Testing a local energy checked on a grid for a well between two plateaus

(a) A particle on the line has H = −d²/dx² + V with V = (1/2) tanh⁴x − tanh³x + 12 tanh²x (ħ²/2m = 1). E₀ is its lowest energy. Put t = tanh x ∈ (−1, 1), so that t′ = 1 − t² and V = t⁴/2 − t³ + 12t², which tends to 27/2 on the left and 23/2 on the right. Let C be the least value of Hξ/ξ at t = −1/2, 0 and 1/2, where ξ > 0 has −ξ′/ξ = 3t. Prove or refute the claim E₀ ≥ C.
(b) A particle on the line has H = −d²/dx² + V with V = 4 tanh⁴x − tanh³x + 12 tanh²x (ħ²/2m = 1). Put t = tanh x ∈ (−1, 1), so that t′ = 1 − t² and V = 4t⁴ − t³ + 12t², which tends to 17 on the left and 15 on the right. Let C be the least value of Hξ/ξ at t = −1/2, 0 and 1/2, where ξ > 0 has −ξ′/ξ = 14t³/3 + 10t/3. The rest is as in (a).
(c) A particle on the line has H = −d²/dx² + V with V = 9 tanh⁴x − tanh³x + 12 tanh²x (ħ²/2m = 1). Put t = tanh x ∈ (−1, 1), so that t′ = 1 − t² and V = 9t⁴ − t³ + 12t², which tends to 22 on the left and 20 on the right. Let C be the least value of Hξ/ξ at t = −1/2, 0 and 1/2, where ξ > 0 has −ξ′/ξ = 4t³ + 17t/5. The rest is as in (a).

Bounds are rounded outwards (lower ones down, upper ones up), and in the proof C is rounded towards E₀. Gaps and percentages come from the rounded numbers as printed.

(a) The local energy is t⁴/2 − t³ + 12t² + (3 − 3t²) − 9t² = t⁴/2 − t³ + 3, with the values
  t = −1/2: 1/32 + 1/8 + 3 = 101/32
  t = 0: 3
  t = 1/2: 1/32 − 1/8 + 3 = 93/32
so C = 93/32 < 2.9063. But as t → 1 it tends to 1/2 − 1 + 3 = 5/2, which is lower, so Barta's inequality with ξ does not give C.

For real W(x), integrating ‖ψ′ + Wψ‖² by parts gives H = A†A + U, with A = d/dx + W and U = V + W′ − W². As A†A ≥ 0, E₀ ≥ inf U, and a number lies under U if the difference can be written with no negative term. With W = at, U = t⁴/2 − t³ + (−a² − a + 12)t² + a, and inf U is largest near a = 2.93. For W = 73t/25,
  W′ = 73/25 − 73t²/25 and W² = 5329t²/625
  U = t⁴/2 − t³ + 346t²/625 + 73/25
  U − 73/25 = t⁴/2 − t³ + 346t²/625 = (1/2)t²(t − 1)² + 67t²/1250 ≥ 0
so E₀ ≥ 73/25 = 2.92. That exceeds C, so the claim is true here.

Upper bound. The mean energy of any trial state is at least E₀. Take ψ = φ = e^(x/16) sech³x, so that ψ′/φ = 1/16 − 3t. Averaging over the normalized φ², (n + 6)⟨tⁿ⁺¹⟩ = n⟨tⁿ⁻¹⟩ + (1/8)⟨tⁿ⟩, so ⟨t⟩ = 1/48, ⟨t²⟩ = 55/384, ⟨t³⟩ = 61/8192 and ⟨t⁴⟩ = 9407/196608. Then
  kinetic = ⟨9t² − 3t/8 + 1/256⟩ = 165/128 − 1/128 + 1/256 = 329/256
  potential = ⟨t⁴/2 − t³ + 12t²⟩ = 9407/393216 − 61/8192 + 55/32 = 682319/393216
and E₀ ≤ 329/256 + 682319/393216 < 3.0204.

So 2.9200 ≤ E₀ ≤ 3.0204, a gap of 3.3% of the zero-point energy. Numerically (uncertified) E₀ ≈ 3.01977. On the same scale the lower bound misses it by 3.3%, and the upper by 0.021%. C = 2.90625 lies below the numerical E₀ by 3.8% of that scale.

(b) The local energy is 4t⁴ − t³ + 12t² + (−14t⁴ + 32t²/3 + 10/3) − (196t⁶/9 + 280t⁴/9 + 100t²/9) = −196t⁶/9 − 370t⁴/9 − t³ + 104t²/9 + 10/3, with the values
  t = −1/2: −49/144 − 185/72 + 1/8 + 26/9 + 10/3 = 55/16
  t = 0: 10/3
  t = 1/2: −49/144 − 185/72 − 1/8 + 26/9 + 10/3 = 51/16
so C = 51/16 = 3.1875. But as t → 1 it tends to −196/9 − 370/9 − 1 + 104/9 + 10/3 = −49, which is lower, so Barta's inequality with ξ does not give C.

Take ψ = φ = (sech x)^(10/3), so that ψ′/φ = −10t/3. Averaging over the normalized φ², (n + 20/3)⟨tⁿ⁺¹⟩ = n⟨tⁿ⁻¹⟩, so ⟨t²⟩ = 3/23, ⟨t³⟩ = 0 and ⟨t⁴⟩ = 27/667. Then
  kinetic = ⟨100t²/9⟩ = 100/69
  potential = ⟨4t⁴ − t³ + 12t²⟩ = 108/667 + 36/23 = 1152/667
and E₀ ≤ 100/69 + 1152/667 = 6356/2001 < 3.1765. That is less than C, so the claim is false.

A valid lower bound. With W = bt³ + at, U = −b²t⁶ + (−2ab − 3b + 4)t⁴ − t³ + (−a² − a + 3b + 12)t² + a, and inf U is largest near a = 3.10 and b = 0.331. For W = t³/3 + 31t/10,
  W′ = −t⁴ − 21t²/10 + 31/10 and W² = t⁶/9 + 31t⁴/15 + 961t²/100
  U = −t⁶/9 + 14t⁴/15 − t³ + 29t²/100 + 31/10
  U − 31/10 = −t⁶/9 + 14t⁴/15 − t³ + 29t²/100 = t²(t − 1/2)²[(1 − t)(t/9 + 2/9) + 17/45] + (1/4)t²(t − 67/90)² + 47t²/32400 ≥ 0
so E₀ ≥ 31/10 = 3.1.

So 3.1000 ≤ E₀ ≤ 3.1765, a gap of 2.4% of the zero-point energy. Numerically (uncertified) E₀ ≈ 3.17275. On the same scale the lower bound misses it by 2.3%, and the upper by 0.12%. C = 3.1875 lies above the numerical E₀ by 0.46% of that scale.

(c) The local energy is 9t⁴ − t³ + 12t² + (−12t⁴ + 43t²/5 + 17/5) − (16t⁶ + 136t⁴/5 + 289t²/25) = −16t⁶ − 151t⁴/5 − t³ + 226t²/25 + 17/5, with the values
  t = −1/2: −1/4 − 151/80 + 1/8 + 113/50 + 17/5 = 1459/400
  t = 0: 17/5
  t = 1/2: −1/4 − 151/80 − 1/8 + 113/50 + 17/5 = 1359/400
so C = 1359/400 > 3.397. But as t → 1 it tends to −16 − 151/5 − 1 + 226/25 + 17/5 = −869/25, which is lower, so Barta's inequality with ξ does not give C.

Take ψ = φ = (sech x)^(7/2), so that ψ′/φ = −7t/2. Averaging over the normalized φ², (n + 7)⟨tⁿ⁺¹⟩ = n⟨tⁿ⁻¹⟩, so ⟨t²⟩ = 1/8, ⟨t³⟩ = 0 and ⟨t⁴⟩ = 3/80. Then
  kinetic = ⟨49t²/4⟩ = 49/32
  potential = ⟨9t⁴ − t³ + 12t²⟩ = 27/80 + 3/2 = 147/80
and E₀ ≤ 49/32 + 147/80 = 539/160 < 3.369. That is less than C, so the claim is false.

A valid lower bound. With W = bt³ + at, U = −b²t⁶ + (−2ab − 3b + 9)t⁴ − t³ + (−a² − a + 3b + 12)t² + a, and inf U is largest near a = 3.30 and b = 0.788. For W = 3t³/4 + 33t/10,
  W′ = −9t⁴/4 − 21t²/20 + 33/10 and W² = 9t⁶/16 + 99t⁴/20 + 1089t²/100
  U = −9t⁶/16 + 9t⁴/5 − t³ + 3t²/50 + 33/10
  U − 82/25 = −9t⁶/16 + 9t⁴/5 − t³ + 3t²/50 + 1/50 = (t − 2/5)²[(1369/3250)(t + 13/37)² + t²(1 − t)(9t/16 + 81/80) + 2503t²/26000] + (73/6250 − 18t/3125) ≥ 0
so E₀ ≥ 82/25 = 3.28.

So 3.280 ≤ E₀ ≤ 3.369, a gap of 2.6% of the zero-point energy. Numerically (uncertified) E₀ ≈ 3.3617. On the same scale the lower bound misses it by 2.4%, and the upper by 0.22%. C = 3.3975 lies above the numerical E₀ by 1.1% of that scale.